Casimir bounds for a Heisenberg magnet on the infinite edge-decorated cubic lattice

Site i has spin sᵢ and spin vector Sᵢ (ħ = 1), for which its name also stands. Letters name the sites of a cell, subscripts give the cell's coordinates, and H is the sum of h over all translations. Enclose the ground-state energy per cell, e₀, for
  (a) h = 3a₀₀₀·b₀₀₀ + 3a₀₀₀·c₀₀₀ + 3a₀₀₀·d₀₀₀ + a₁₀₀·b₀₀₀ + a₀₁₀·c₀₀₀ + a₀₀₁·d₀₀₀, with all spins 1/2
  (b) h = 2a₀₀₀·b₀₀₀ + 2a₀₀₀·c₀₀₀ + 2a₀₀₀·d₀₀₀ + a₁₀₀·b₀₀₀ + a₀₁₀·c₀₀₀ + a₀₀₁·d₀₀₀, with all spins 3/2
  (c) h = 4a₀₀₀·b₀₀₀ + 4a₀₀₀·c₀₀₀ + 4a₀₀₀·d₀₀₀ + 5a₁₀₀·b₀₀₀ + 5a₀₁₀·c₀₀₀ + 5a₀₀₁·d₀₀₀, with all spins 1/2

Bounds are rounded outwards (lower ones down, upper ones up). Percentages come from the rounded numbers as printed.

(a) Giving each term its own lowest eigenvalue, e₀ ≥ −9. Larger blocks can do better, and the addition of angular momenta solves some of them. Translates of a term count as the same term.

If the spins of two groups of sites add up to p ≥ q, the scalar product of their spin vectors is at least −q(p + 1). Allowing stars (a site with some of its neighbours), write h as the sum of the left sides in
  2a₀₀₀·(b₀₀₀ + c₀₀₀ + d₀₀₀) ≥ −2·(1/2)·(5/2) = −5/2
  a₁₁₁·(d₁₁₀ + c₁₀₁ + b₀₁₁ + b₁₁₁ + c₁₁₁ + d₁₁₁) ≥ −(1/2)·4 = −2
The shared terms add up: 2 + 1 = 3 for a₀₀₀·b₀₀₀, a₀₀₀·c₀₀₀, a₀₀₀·d₀₀₀. So e₀ ≥ −9/2 = −4.5.

For an upper bound, take the state, repeated in every cell, with
  b₀₀₀ + c₀₀₀ + d₀₀₀ (spin 3/2) and a₀₀₀ coupled to spin 1 up, with scalar product −5/4 and ⟨a₀₀₀ᶻ⟩ = −1/4, ⟨b₀₀₀ᶻ⟩ = ⟨c₀₀₀ᶻ⟩ = ⟨d₀₀₀ᶻ⟩ = 5/12
In a group of sites at its largest spin p, Sᵢ acts as sᵢ/p times the group's spin, and an inner bond gives sᵢsⱼ. The moments follow from a rule: if spins p and q are coupled to total spin S with Sᶻ = S, the first has the mean z component [S(S+1) + p(p+1) − q(q+1)]/(2S + 2). A bond between separate factors of the state gives ⟨Sᵢᶻ⟩⟨Sⱼᶻ⟩. This gives ⟨h⟩ = 3·(−5/12) + 3·(−5/12) + 3·(−5/12) + (5/12)·(−1/4) + (5/12)·(−1/4) + (5/12)·(−1/4) = −65/16 = −4.0625.

Hence −4.5 ≤ e₀ ≤ −4.0625, a gap of 11% of the trial energy's depth below the spectrum's mean (at 0).

(b) Term by term, e₀ ≥ −135/4.

Allowing stars, write h as the sum of the left sides in
  a₀₀₀·(b₀₀₀ + c₀₀₀ + d₀₀₀) ≥ −(3/2)·(11/2) = −33/4
  a₁₁₁·(d₁₁₀ + c₁₀₁ + b₀₁₁ + b₁₁₁ + c₁₁₁ + d₁₁₁) ≥ −(3/2)·10 = −15
Here 1 + 1 = 2 for a₀₀₀·b₀₀₀, a₀₀₀·c₀₀₀, a₀₀₀·d₀₀₀. So e₀ ≥ −93/4 = −23.25.

For an upper bound, take the state, repeated under the translations (x, y, z) with y + z even, with
  b₀₁₀ + c₀₁₀ + d₀₁₀ (spin 9/2) and a₀₁₀ coupled to spin 3 up, with scalar product −33/4 and ⟨a₀₁₀ᶻ⟩ = −9/8, ⟨b₀₁₀ᶻ⟩ = ⟨c₀₁₀ᶻ⟩ = ⟨d₀₁₀ᶻ⟩ = 11/8
  a₀₀₀ᶻ = −3/2, b₀₀₀ᶻ = c₀₀₀ᶻ = d₀₀₀ᶻ = 3/2
Two cells give e₀ ≤ [2·(−3/2)·(3/2) + 2·(−3/2)·(3/2) + 2·(−3/2)·(3/2) + (3/2)·(−3/2) + (3/2)·(−9/8) + (3/2)·(−9/8) + 2·(−11/4) + 2·(−11/4) + 2·(−11/4) + (11/8)·(−9/8) + (11/8)·(−3/2) + (11/8)·(−3/2)]/2 = −2643/128 ≤ −20.6484.

Hence −23.25 ≤ e₀ ≤ −20.6484, a gap of 13% of the trial energy's depth below the spectrum's mean (at 0).

(c) Term by term, e₀ ≥ −81/4.

Allowing stars, write h as the sum of the left sides in
  a₁₁₁·(d₁₁₀ + c₁₀₁ + b₀₁₁) ≥ −(1/2)·(5/2) = −5/4
  4a₁₁₁·(d₁₁₀ + c₁₀₁ + b₀₁₁ + b₁₁₁ + c₁₁₁ + d₁₁₁) ≥ −4·(1/2)·4 = −8
Here 1 + 4 = 5 for a₀₀₁·d₀₀₀, a₀₁₀·c₀₀₀, a₁₀₀·b₀₀₀. So e₀ ≥ −37/4 = −9.25.

For an upper bound, take the state, repeated under the translations (x, y, z) with x + z even, with
  d₁₂₀ + c₁₁₁ + b₀₂₁ + b₁₂₁ + d₁₂₁ (spin 5/2) and a₁₂₁ coupled to spin 2 down, with scalar product −7/4 and ⟨d₁₂₀ᶻ⟩ = ⟨c₁₁₁ᶻ⟩ = ⟨b₀₂₁ᶻ⟩ = ⟨b₁₂₁ᶻ⟩ = ⟨d₁₂₁ᶻ⟩ = −7/15, ⟨a₁₂₁ᶻ⟩ = 1/3
  a₁₀₀ᶻ = 1/2, c₁₀₀ᶻ = −1/2
Two cells give e₀ ≤ [4·(−7/20) + 4·(1/3)·(−7/15) + 4·(−7/20) + 5·(−7/15)·(1/2) + 5·(−7/20) + 5·(−7/15)·(1/2) + 4·(1/2)·(−7/15) + 4·(1/2)·(−1/2) + 4·(1/2)·(−7/15) + 5·(−7/20) + 5·(−1/2)·(1/2) + 5·(−7/20)]/2 = −1361/180 ≤ −7.5611.

Hence −9.25 ≤ e₀ ≤ −7.5611, a gap of 22% of the trial energy's depth below the spectrum's mean (at 0).